Weighted clusters for the spin-1/2 ring-exchange model on a modulated dice lattice, J = (0.5, 1, 0.8), K = 0.5

Spins 1/2 sit on an infinite dice lattice with a periodic pattern of couplings. Its 2D cell has twelve sites (A, B1 to B3, C1 to C6, D1, D2), and C4(0,1) is C4 shifted by (0,1) cells. Each cell's 24 bonds form three symmetry classes:
class 1, J₁ = 0.5: A–C1, A–C2, A–C3, A–C4(0,1), A–C5, A–C6 (making six-arm stars)
class 2, J₂ = 1: B1–C2, B1–C3, B1–C4, B1–C5(0,−1), B2–C1, B2–C3, B2–C4(1,0), B2–C6(1,−1), B3–C1(−1,0), B3–C2, B3–C5(−1,0), B3–C6 (making a connected net)
class 3, J₃ = 0.8: B1–D1, B1–D2, B2–D1(1,0), B2–D2, B3–D1, B3–D2(−1,1) (making a connected net)
H = Σ J Sᵢ·Sⱼ + K Σ R counts each bond once, with K = 0.5 and ħ = 1. Each cell has a term R on the rings B1–C2–B3–D1, B1–C3–B2–D2, B1–C4–B2(−1,0)–D1, B1–C5(0,−1)–B3(1,−1)–D2, B2–C1–B3(1,0)–D1(1,0) and B2–C6(1,−1)–B3(1,−1)–D2. It is the cyclic permutation of the four spins plus its inverse. Bound the ground-state energy per site, e.

Bounds are rounded outwards (lower ones down, upper ones up). Unless stated otherwise, gaps and percentages come from the printed numbers.

Let c₁, c₂, c₃ be the means of ⟨S·S⟩ over each class and r that of ⟨R⟩ over the rings. Then e = 0.25 c₁ + c₂ + 0.4 c₃ + 0.25 r. One bond has S·S = −3/4, 1/4 at total spin 0, 1, with levels −0.375, 0.125 in class 1; −0.75, 0.25 in class 2; −0.6, 0.2 in class 3. R lies between −2 and 2. Term by term, e ≥ −(1/2) × 0.375 − 0.75 − (1/2) × 0.6 − (1/2) × 1 = −1.7375.

Any state bounds e from above. These repeat a unit along the given cell vectors, perhaps with commuting or disjoint gates on top, so that interval arithmetic can evaluate them on the infinite lattice.
optimized unit | repeated by | e ≤
twelve unentangled spins | (1,0) (0,1) | −0.4125 + 10⁻⁶
one 12-site cluster | (1,0) (0,1) | −0.5249
one 12-site cluster joined by two 4-site gates | (1,0) (0,1) | −0.5653

For Anderson's cluster bound, spread one cell's total couplings, 3 for c₁, 12 for c₂, 4.8 for c₃ and 3 for r, over the matching terms in a cluster, to make an operator W. Averaged over its symmetry copies, ⟨W⟩ = 12e in the ground state, so e ≥ λ/12 for its lowest eigenvalue λ. The weights can be tuned, and other terms added with weights that cancel over equivalent places, since neither changes that average. These are six of 48 clusters tried with tuned weights, each the best trade-off of bound and simplicity in its size range, except V, picked as a weaker contrast:
I, a class-2 bond with five of its seven neighbours: B1, C2, C3, A, D1, B3, C4
II, a class-3 bond with four of its seven neighbours and three further sites: B1, D1, B3, B2(−1,0), C1(−1,0), C2, C4, A, A(0,−1)
III, a class-2 bond with its seven neighbours and two further sites: B1, C2, C3, A, D1, B3, C4, D2, C5(0,−1), C6, B2
IV, B1 with its six neighbours and six further sites: B1, D1, D2, C2, C3, C4, C5(0,−1), A, A(0,−1), B2, B3, B2(−1,0), B3(1,−1)
V, D1 with its three neighbours and nine further sites: D1, B1, B3, B2(−1,0), C2, C4, C1(−1,0), D2, D2(−1,0), D2(−1,1), A, A(−1,0), A(0,−1)
VI, B1 with its six neighbours and eight further sites: B1, D1, D2, C2, C3, C4, C5(0,−1), A, A(0,−1), B2, B3, B2(−1,0), B3(1,−1), C1(−1,0), C6(1,−1)

The table has certified lower bounds on e, with the number of free weights in brackets. The gap is from a row's best bound to the best trial state's energy, relative to 0.6278, that state's depth below the infinite-temperature energy 0.0625.
cluster | sites | bonds by class | equal weights | tuned weights | added pair terms | added four-site terms | gap | seconds
I | 7 | 2+4+2 | −0.9280 | −0.8858 (5) | −0.8312 (7) | −0.8241 (15) | 41% | 0.1
II | 9 | 2+6+3 | −0.7628 | −0.7548 (4) | −0.7480 (10) | −0.7462 (93) | 29% | 0.5
III | 11 | 3+7+4 | −0.8409 | −0.7263 (12) | −0.7111 (33) | not run | 23% | 2
IV | 13 | 4+8+6 | −0.7706 | −0.6570 (2) | −0.6565 (4) | not run | 15% | 1
V | 13 | 3+6+6 | −0.7732 | −0.7461 (1) | −0.7458 (2) | −0.7397 (5) | 28% | 2
VI | 15 | 4+12+6 | −0.7123 | −0.6514 (4) | −0.6427 (10) | not run | 12% | 15
On VI, tuned weights close 41% of the gap from −0.7123 and added pair terms 5.9%. The 11 sites of III beat the 13 of V by 0.0286.

Number the sites of VI from 1 to 15. Each row's terms share its weight evenly.
for | terms | equal weight | mean in a ground state of that W | tuned weight
c₁ | 4–8, 5–8, 6–9, 7–9 | 3 | −0.379 | 3
c₂ | 1–4, 1–5, 1–6, 1–7 | 4 | −0.265 | 9.9
c₂ | 4–11, 5–10, 6–12, 7–13 | 4 | −0.320 | 1.9
c₂ | 10–15, 11–14, 12–14, 13–15 | 4 | −0.342 | 0.2
c₃ | 1–2, 1–3 | 1.6 | −0.008 | 4.3
c₃ | 2–11, 2–12, 3–10, 3–13 | 3.2 | −0.115 | 0.5
r | 1–4–11–2, 1–5–10–3, 1–6–12–2, 1–7–13–3 | 2 | −0.925 | 2.8
r | 10–15–13–3, 12–14–11–2 | 1 | −1.471 | 0.2
Equal weights let r be −1.471 on 10–15–13–3 but −0.925 on the equivalent 1–4–11–2. Tuning gives these two terms the weights 0.10 and 0.70, and both means become −0.886 in a mixture of the tuned W's lowest states. For total Sᶻ = 1/2, 3/2, 5/2, 7/2, 9/2, W's lowest levels are −7.8169, −7.8169, −7.6411, −7.2896, −6.5214, and no other sector goes below the least of them. With these rounded weights, interval Cholesky factorization proves W ≥ −7.8170, so e ≥ −0.6515. The table's −0.6514 comes from a separate certificate, with the weights tuned to seven decimals.

That optimum still tells apart operators that the lattice makes equivalent. Added terms equalize the sets (a), (b) and (c) in turn, each the best of up to four tried, using three of the six further free weights.
set | added terms | mean just before its turn | weight
(a) | S·S on 1–14, 1–15 | −0.051 | 1.3
(a) | S·S on 4–12, 5–13, 6–11, 7–10 | −0.194 | −1.3
(b) | S·S on 2–4, 2–6, 3–5, 3–7 | 0.129 | 0.2
(b) | S·S on 2–14, 3–15 | 0.091 | −0.2
(c) | S·S on 1–8, 1–9 | 0.134 | 0.3
(c) | S·S on 8–10, 8–11, 9–12, 9–13 | 0.118 | −0.3
The eight earlier weights are now 3, 10.7, 1.3, 0, 4, 0.8, 2.8, 0.2. With this rounding, W ≥ −7.7183, so e ≥ −0.6432, a gain of 0.0083. With unrounded weights, the three steps bring 94%, 4% and 2% of the gain. The table's −0.6427 comes from a separate certificate, with all ten free weights tuned to seven decimals.

The best lower bound is the table's entry for VI with added pair terms, whose certificate isn't printed. So −0.6427 ≤ e ≤ −0.5653, which is 0.1528 to 0.2302 below the unentangled state's −0.4125. Diagonalizing 12 sites with periods (1,0) (0,1) gives an uncertified −0.6212.
uncertified mean | optimum of cluster VI | best trial state | difference × coefficient in e
c₁ | −0.4303 | −0.2797 | 0.0377
c₂ | −0.2553 | −0.2918 | −0.0365
c₃ | −0.1894 | −0.2033 | −0.0056
r | −0.8164 | −0.4890 | 0.0819
The last column adds up to 0.0775, which differs from cluster VI's gap of 0.0774 owing to rounding.

Retuning cluster IV, without added terms, at other values of K gives these bounds, beside its uncertified means:
K | e ≥ | c₁ | c₂ | c₃ | r
−0.1 | −0.5768 | −0.44 | −0.32 | −0.33 | 0.29
0.1 | −0.5615 | −0.43 | −0.33 | −0.31 | −0.01
0.3 | −0.5857 | −0.42 | −0.30 | −0.26 | −0.49
0.7 | −0.7607 | −0.40 | −0.19 | −0.19 | −1.11
0.9 | −0.8828 | −0.34 | −0.16 | −0.16 | −1.27
1.3 | −1.1473 | −0.25 | −0.15 | −0.14 | −1.36
Used as a trial state at another K, the original ground state has energy e + (0.5 r)(K − 0.5), which can't be below that row's bound. Since e ≤ −0.5653, K = 1.3 gives r ≥ (−1.1473 + 0.5653)/0.4 ≥ −1.455 and K = 0.1 gives r ≤ (−0.5615 + 0.5653)/(−0.2) ≤ −0.019.